An image state outside a metal in a parallel magnetic field

The image charge is 1, and its plane lies β = 1 behind the wall, so v = 0.25/(z + 1). In atomic units H = −½ d²/dz² + V on the continuum z > 0, with a hard wall at 0 and V = −v + 0.000002z², for B = 0.002 and an orbit centred on the wall. Enclose E, the third level.

Bounds are rounded outwards (lower ones down, upper ones up), and coefficients so as to lower each tangent and raise the parabola. Gaps and percentages come from the printed numbers.

Near 0, v ≈ 0.25 − 0.25z, and far out v ≈ 0.25/z − 0.25/z². Since V ≥ −0.25/z, the Coulomb level with two nodes, n = 3, gives E ≥ −0.25²/(2·3²) = −1/288. V is convex in 1/z, so it lies above its tangent at z = 29, 0.00476 − 0.3312/z. Hence E ≥ 0.00476 − 0.3312²/(2·3²) ≥ −0.00134. V is concave in z², so it lies below the parabola −0.007758 + 0.000003155z² that touches at z = 47. Its frequency is ω = √0.00000631, so E ≤ −0.007758 + 5.5ω ≤ 0.006058.

Some values, each from the unrounded v:
z | z·v | V | tangent | parabola
1 | 0.125 | −0.125 | −0.326 | −0.00775
4 | 0.200 | −0.0500 | −0.0780 | −0.00771
10 | 0.227 | −0.0225 | −0.0284 | −0.00744
20 | 0.238 | −0.0111 | −0.0118 | −0.00650
30 | 0.242 | −0.00626 | −0.00628 | −0.00492
40 | 0.244 | −0.00290 | −0.00352 | −0.00271
60 | 0.246 | 0.00310 | −7.60e-4 | 0.00360
100 | 0.248 | 0.0175 | 0.00145 | 0.0238
200 | 0.249 | 0.0788 | 0.00310 | 0.118

Temple's E ≥ ⟨H⟩ − variance/(ρ − ⟨H⟩) needs a floor ρ under all but three levels. The tangent at z = 37, with n = 4, gives 0.00804 − 0.4397²/(2·4²) ≥ 0.00199. Counting nodes in a staircase below V gives ρ = 0.00679.

Lehmann's and Ritz's bounds from z (1 + αz)exp(−αz), with a geometric sequence of α chosen afresh in each row. The moments (uncertified) are Ritz's, and the variance is that of the mixture with the highest Temple bound. Gaps are relative to the last ⟨v⟩.
functions | first α | ratio | ⟨z⟩ | ⟨v⟩ | variance | lower | upper | gap/⟨v⟩ | seconds, given the α
3 | 0.11 | 1.2 | 40.1 | 0.00997 | 5.4e-6 | 0.0010 | 0.0023 | 0.14 | 0.02
4 | 0.08 | 1.2 | 40.7 | 0.00918 | 4.1e-6 | 0.00130 | 0.00208 | 0.083 | 0.02
5 | 0.1 | 1.3 | 41.0 | 0.00946 | 3.8e-6 | 0.00162 | 0.00226 | 0.068 | 0.03
7 | 0.08 | 1.2 | 39.1 | 0.00941 | 6.0e-7 | 0.001868 | 0.001958 | 0.0096 | 0.04
10 | 0.09 | 1.2 | 39.1 | 0.00939 | 5.7e-8 | 0.001943 | 0.001955 | 0.0013 | 0.05
14 | 0.08 | 1.2 | 39.1 | 0.00939 | 3.7e-9 | 0.00195348 | 0.00195402 | 5.8e-5 | 0.07
19 | 0.05 | 1.2 | 39.1 | 0.00939 | 4.2e-10 | 0.001953901 | 0.001953968 | 7.1e-6 | 0.09

So 0.001953901 ≤ E ≤ 0.001953968. Half of the variance comes from z < 6.4 with three functions, and from z < 81 with 19. Relative to ⟨v⟩, the earlier lower bounds fall short of the best upper one by 58% (Coulomb) and 35% (tangent).

Some low levels:
level | tangent | parabola | lower | upper
1 | −0.02189 | −0.01127 | −0.0192228 | −0.0192222
2 | −0.00641 | 0.00046 | −0.0043457 | −0.0043454
3 | −0.00134 | 0.006058 | 0.0019539 | 0.0019540
4 | 0.00199 | 0.010845 | 0.007022 | 0.007037